Testing a bound from the variance for a quartic-plus-sextic potential in two dimensions

A particle in two dimensions has H = −∇² + V with V = r⁶/20 + 4r⁴ (ħ²/2m = 1). E₀ is its lowest energy with angular momentum ℓ = 1. Writing ψ = re^(iθ)f(r) makes f a radial function in 4 dimensions, with ∇²f = f″ + 3f′/r and weight r³. The state f = (1 − r²)φ with φ = e^(−3r²/2) has mean energy η and variance σ². Let C = η − σ²/12, which is Temple's formula with the gap above φ in the harmonic problem whose lowest state is φ. Prove or refute the claim E₀ ≥ C.

Bounds are rounded outwards (lower ones down, upper ones up), energy variances are rounded up, and in the proof C is rounded towards E₀. Percentages come from the rounded numbers as printed.

For f = (1 − r²)φ with φ = e^(−3r²/2), (H − 19)f = (−r⁸/20 − 79r⁶/20 + 13r⁴ − 14r² + 1)φ. Averaging over the normalized φ², ⟨rⁿ⁺²⟩/⟨rⁿ⟩ = (n + 4)/6, so ⟨r²⟩ = 2/3, ⟨r⁴⟩ = 2/3, ⟨r⁶⟩ = 8/9, ⟨r⁸⟩ = 40/27, ⟨r¹⁰⟩ = 80/27, ⟨r¹²⟩ = 560/81, ⟨r¹⁴⟩ = 4480/243 and ⟨r¹⁶⟩ = 4480/81. Then
  ‖f‖² = ⟨r⁴ − 2r² + 1⟩ = 2/3 − 4/3 + 1 = 1/3
  (f, (H − 19)f) = ⟨r¹⁰/20 + 39r⁸/10 − 339r⁶/20 + 27r⁴ − 15r² + 1⟩ = 4/27 + 52/9 − 226/15 + 18 − 10 + 1 = −19/135
  ‖(H − 19)f‖² = ⟨r¹⁶/400 + 79r¹⁴/200 + 5721r¹²/400 − 1013r¹⁰/10 + 559r⁸/2 − 3719r⁶/10 + 222r⁴ − 28r² + 1⟩ = 56/405 + 8848/1215 + 13349/135 − 8104/27 + 11180/27 − 14876/45 + 148 − 56/3 + 1 = 4856/243
so η = 19 + (−19/135)/(1/3) = 836/45 and σ² = (4856/243)/(1/3) − (19/45)² < 59.8. Exactly, σ² = 121039/2025, so C = 836/45 − (121039/2025)/12 > 13.59. Temple's inequality would need a proof that the rest of the spectrum in this sector lies above 836/45 + 12 = 1376/45.

The state f = e^(−ar²/2) has ⟨rⁿ⁺²⟩/⟨rⁿ⟩ = (n + 4)/(2a), and kinetic energy 2a. So ⟨H⟩ = 2a + 6/(5a³) + 24/a², which has a minimum near a = 2.91, and a = 3 gives E₀ ≤ 6 + 2/45 + 8/3 = 392/45 < 8.72. That is less than C, so the claim is false.

A valid lower bound. For real W(r), integrating ‖f′ + Wf‖² by parts gives H = A†A + U, with A = d/dr + W and U = V + div W − W², where div W = W′ + 3W/r (it is enough to treat f that vanish near r = 0). As A†A ≥ 0, E₀ ≥ inf U, and a number lies under U if the difference can be written with no negative term. With W = br² + a, U = r⁶/20 + (4 − b²)r⁴ − 2abr² + 5br − a² + 3a/r, and inf U is largest near a = 0.852 and b = 2.03. For W = 2r² + 17/20,
  div W = 10r + 51/(20r) and W² = 4r⁴ + 17r²/5 + 289/400
  U = r⁶/20 − 17r²/5 + 10r − 289/400 + 51/(20r)
  r(U − 206/25) = r⁷/20 − 17r³/5 + 10r² − 717r/80 + 51/20 = (r − 2/3)²[r(r − 2)²(r²/20 + 4r/15 + 14/15) + (368/135)(r − 4/3)² + 5r/27 + 389/2430] + (1/2)(r − 4/5)² + 91r/58320 + 367/72900 ≥ 0
so E₀ ≥ 206/25 = 8.24.

So 8.24 ≤ E₀ ≤ 8.72, a gap of 5.6% of the height above the bottom of the well. Numerically (uncertified) E₀ ≈ 8.608. On the same scale the lower bound misses it by 4.3%, and the upper by 1.3%. C ≈ 13.597 lies above the numerical E₀ by 58% of that scale. The next level in this sector is near 22.1, against η ≈ 18.6.